Anticommuting sets for a compass model in a field on a pentagon

Each site has a spin ½ with Pauli matrices X, Y, Z, and a string is a product of these. Enclose the lowest eigenvalue E₀ of
  (a) H = 3Y₁Y₂ + 3X₁X₅ + 3Z₂Z₃ + 3X₃X₄ + 3Z₄Z₅ − Y₁ − Y₂ − Y₃ − Y₄ − Y₅
  (b) H = −3X₁X₂ − 3Y₁Y₅ − 2Z₂Z₃ − 2X₃X₄ − 3Z₄Z₅ − X₁ − X₂ − X₃ − X₄ − X₅ − Z₁ − 2Z₂ − Z₃ − 2Z₄ − Z₅

Bounds are rounded outwards (lower ones down, upper ones up). Percentages come from the rounded numbers as printed.

(a) Giving each term its own lowest eigenvalue, E₀ ≥ −20. These terms anticommute:
  Y₁Y₂ with X₁X₅, Z₂Z₃
  X₁X₅ with Z₄Z₅, Y₁, Y₅
  Z₂Z₃ with X₃X₄, Y₂, Y₃
  X₃X₄ with Z₄Z₅, Y₃, Y₄
  Z₄Z₅ with Y₄, Y₅
A sum Σ aP of mutually anticommuting strings squares to Σ a², so it is at least −√(Σ a²). Splitting the terms into such groups,
  3Z₂Z₃ − Y₃ + 3X₃X₄ ≥ −√(9 + 1 + 9) = −√19
  3X₁X₅ + 3Z₄Z₅ − Y₅ ≥ −√(9 + 9 + 1) = −√19
  −Y₁ − Y₂ + 3Y₁Y₂ − Y₄ ≥ −6 (term by term)
and E₀ ≥ −6 − 2√19 ≥ −14.7178.

Putting a = ⟨P⟩ gives Σ⟨P⟩² ≤ 1 on any such set. These inequalities can be added with weights, even where the sets overlap. The weighted sets
  3 × {Y₁Y₂, Z₂Z₃}
  2 × {Z₂Z₃, Y₂}
  3 × {Z₂Z₃, X₃X₄, Y₃}
  3 × {Y₁Y₂, X₁X₅}
  2 × {X₁X₅, Y₁}
  4 × {X₃X₄, Z₄Z₅, Y₄}
  3 × {X₁X₅, Z₄Z₅, Y₅}
add up to 6⟨Y₁Y₂⟩² + 8⟨X₁X₅⟩² + 8⟨Z₂Z₃⟩² + 7⟨X₃X₄⟩² + 7⟨Z₄Z₅⟩² + 2⟨Y₁⟩² + 2⟨Y₂⟩² + 3⟨Y₃⟩² + 4⟨Y₄⟩² + 3⟨Y₅⟩² ≤ 20. By Cauchy–Schwarz, with each squared coupling divided by its coefficient in that sum,
  ⟨H⟩² ≤ 20·(9/6 + 9/8 + 9/8 + 9/7 + 9/7 + 1/2 + 1/2 + 1/3 + 1/4 + 1/3) = 3460/21,
so E₀ ≥ −12.8360.

For an upper bound, start from the state with Y₁ = −1, Y₂ = Y₃ = Y₄ = Y₅ = 1. With c = cos θ and s = sin θ, U = exp(iθG/2) has U†PU = cP + i·sPG if P anticommutes with G. Apply U in turn for
  G = X₄Z₅, c₁ = 3/5, s₁ = 4/5
  G = Z₃X₄, c₂ = 4/5, s₂ = −3/5
  G = Z₁Y₂X₅, c₃ = 4/5, s₃ = 3/5
  G = X₂Z₃, c₄ = 15/17, s₄ = 8/17
Only products of the fixed strings have nonzero means in the starting state, so ⟨Y₁Y₂⟩ = −c₃c₄ = −12/17, ⟨X₁X₅⟩ = −s₃ = −3/5, ⟨Z₂Z₃⟩ = −s₄ = −8/17, ⟨X₃X₄⟩ = s₂c₄ = −9/17, ⟨Z₄Z₅⟩ = −s₁c₂c₃ = −64/125, ⟨Y₁⟩ = −c₃ = −4/5, ⟨Y₂⟩ = c₄ = 15/17, ⟨Y₃⟩ = c₂c₄ = 12/17, ⟨Y₄⟩ = c₁c₂ = 12/25, ⟨Y₅⟩ = c₁c₃ = 12/25. This gives ⟨H⟩ = 3·(−12/17) + 3·(−3/5) + 3·(−8/17) + 3·(−9/17) + 3·(−64/125) + 4/5 − 15/17 − 12/17 − 12/25 − 12/25 ≤ −10.2018.

Hence −12.8360 ≤ E₀ ≤ −10.2018, a gap of 26% of the trial energy's depth below the spectrum's mean (at 0). Numerically (uncertified) E₀ ≈ −10.6185, so the lower bound has 84% of the slack. In the numerical ground state the sets have Σ⟨P⟩² ≈ 0.74, 0.37, 0.93, 0.74, 0.37, 0.92, 0.93. Equality in the bound would need, among other things, ⟨Y₁⟩ ≈ 0.78, ⟨Y₂⟩ ≈ 0.78 and ⟨Y₁Y₂⟩ ≈ −0.78, where that state has 0.12, 0.12 and −0.62.

(b) Term by term, E₀ ≥ −25. These terms anticommute:
  X₁X₂ with Y₁Y₅, Z₂Z₃, Z₁, Z₂
  Y₁Y₅ with Z₄Z₅, X₁, X₅, Z₁, Z₅
  Z₂Z₃ with X₃X₄, X₂, X₃
  X₃X₄ with Z₄Z₅, Z₃, Z₄
  Z₄Z₅ with X₄, X₅
  X₁ with Z₁
  X₂ with Z₂
  X₃ with Z₃
  X₄ with Z₄
  X₅ with Z₅
Grouping the terms,
  −X₁ − Z₁ ≥ −√(1 + 1) = −√2
  −3X₁X₂ − 2Z₂ ≥ −√(9 + 4) = −√13
  −X₃ − Z₃ ≥ −√(1 + 1) = −√2
  −2Z₂Z₃ − 2X₃X₄ ≥ −√(4 + 4) = −2√2
  −X₄ − 2Z₄ ≥ −√(1 + 4) = −√5
  −X₅ − 3Z₄Z₅ − 3Y₁Y₅ ≥ −√(1 + 9 + 9) = −√19
  −X₂ − Z₅ ≥ −2 (term by term)
and E₀ ≥ −2 − 4√2 − √5 − √13 − √19 ≥ −17.8574.

The weighted sets
  2 × {X₂, Z₂}
  2 × {X₁X₂, Z₂}
  2 × {X₃, Z₃}
  4 × {X₁X₂, Z₂Z₃}
  2 × {X₄, Z₄}
  2 × {X₃X₄, Z₄}
  3 × {X₃X₄, Z₄Z₅}
  1 × {X₁X₂, Y₁Y₅, Z₁}
  2 × {Y₁Y₅, X₁, Z₁}
  2 × {Y₁Y₅, X₅, Z₅}
  3 × {Y₁Y₅, Z₄Z₅, X₅}
add up to 7⟨X₁X₂⟩² + 8⟨Y₁Y₅⟩² + 4⟨Z₂Z₃⟩² + 5⟨X₃X₄⟩² + 6⟨Z₄Z₅⟩² + 2⟨X₁⟩² + 2⟨X₂⟩² + 2⟨X₃⟩² + 2⟨X₄⟩² + 5⟨X₅⟩² + 3⟨Z₁⟩² + 4⟨Z₂⟩² + 2⟨Z₃⟩² + 4⟨Z₄⟩² + 2⟨Z₅⟩² ≤ 25. By Cauchy–Schwarz,
  ⟨H⟩² ≤ 25·(9/7 + 9/8 + 4/4 + 4/5 + 9/6 + 1/2 + 1/2 + 1/2 + 1/2 + 1/5 + 1/3 + 4/4 + 1/2 + 4/4 + 1/2) = 47225/168,
so E₀ ≥ −16.7661.

For an upper bound, take these blocks side by side (unnormalized, with Z = 1 on ↑):
  7|↑↑⟩ + 2|↑↓⟩ + 5|↓↑⟩ − |↓↓⟩ on sites 1 and 5, with ⟨X₁⟩ = 66/79, ⟨Z₁⟩ = 27/79, ⟨X₅⟩ = 18/79, ⟨Z₅⟩ = 69/79, ⟨Y₁Y₅⟩ = 34/79
  5|↑↑⟩ + 2|↑↓⟩ + 2|↓↑⟩ + |↓↓⟩ on sites 2 and 3, with ⟨X₂⟩ = ⟨Z₂⟩ = ⟨X₃⟩ = ⟨Z₃⟩ = 12/17, ⟨Z₂Z₃⟩ = 9/17
  4|↑⟩ + |↓⟩ on site 4, with ⟨X₄⟩ = 8/17, ⟨Z₄⟩ = 15/17
A term's mean is the product of its parts' means in the blocks. This gives ⟨H⟩ = −3·(66/79)·(12/17) − 3·(34/79) − 2·(9/17) − 2·(12/17)·(8/17) − 3·(15/17)·(69/79) − 66/79 − 12/17 − 12/17 − 8/17 − 18/79 − 27/79 − 2·(12/17) − 12/17 − 2·(15/17) − 69/79 ≤ −15.1386.

Hence −16.7661 ≤ E₀ ≤ −15.1386, a gap of 11% of the trial energy's depth below the spectrum's mean (at 0). Numerically E₀ ≈ −15.4538, so the lower bound has 81% of the slack. In the ground state the sets have Σ⟨P⟩² ≈ 0.94, 0.91, 0.94, 0.79, 0.95, 0.93, 0.78, 0.71, 0.96, 0.98, 0.86. Equality in the bound would need, among other things, ⟨Y₁Y₅⟩ ≈ 0.56, ⟨X₃X₄⟩ ≈ 0.60 and ⟨X₄⟩ ≈ 0.75, where that state has 0.41, 0.40 and 0.42.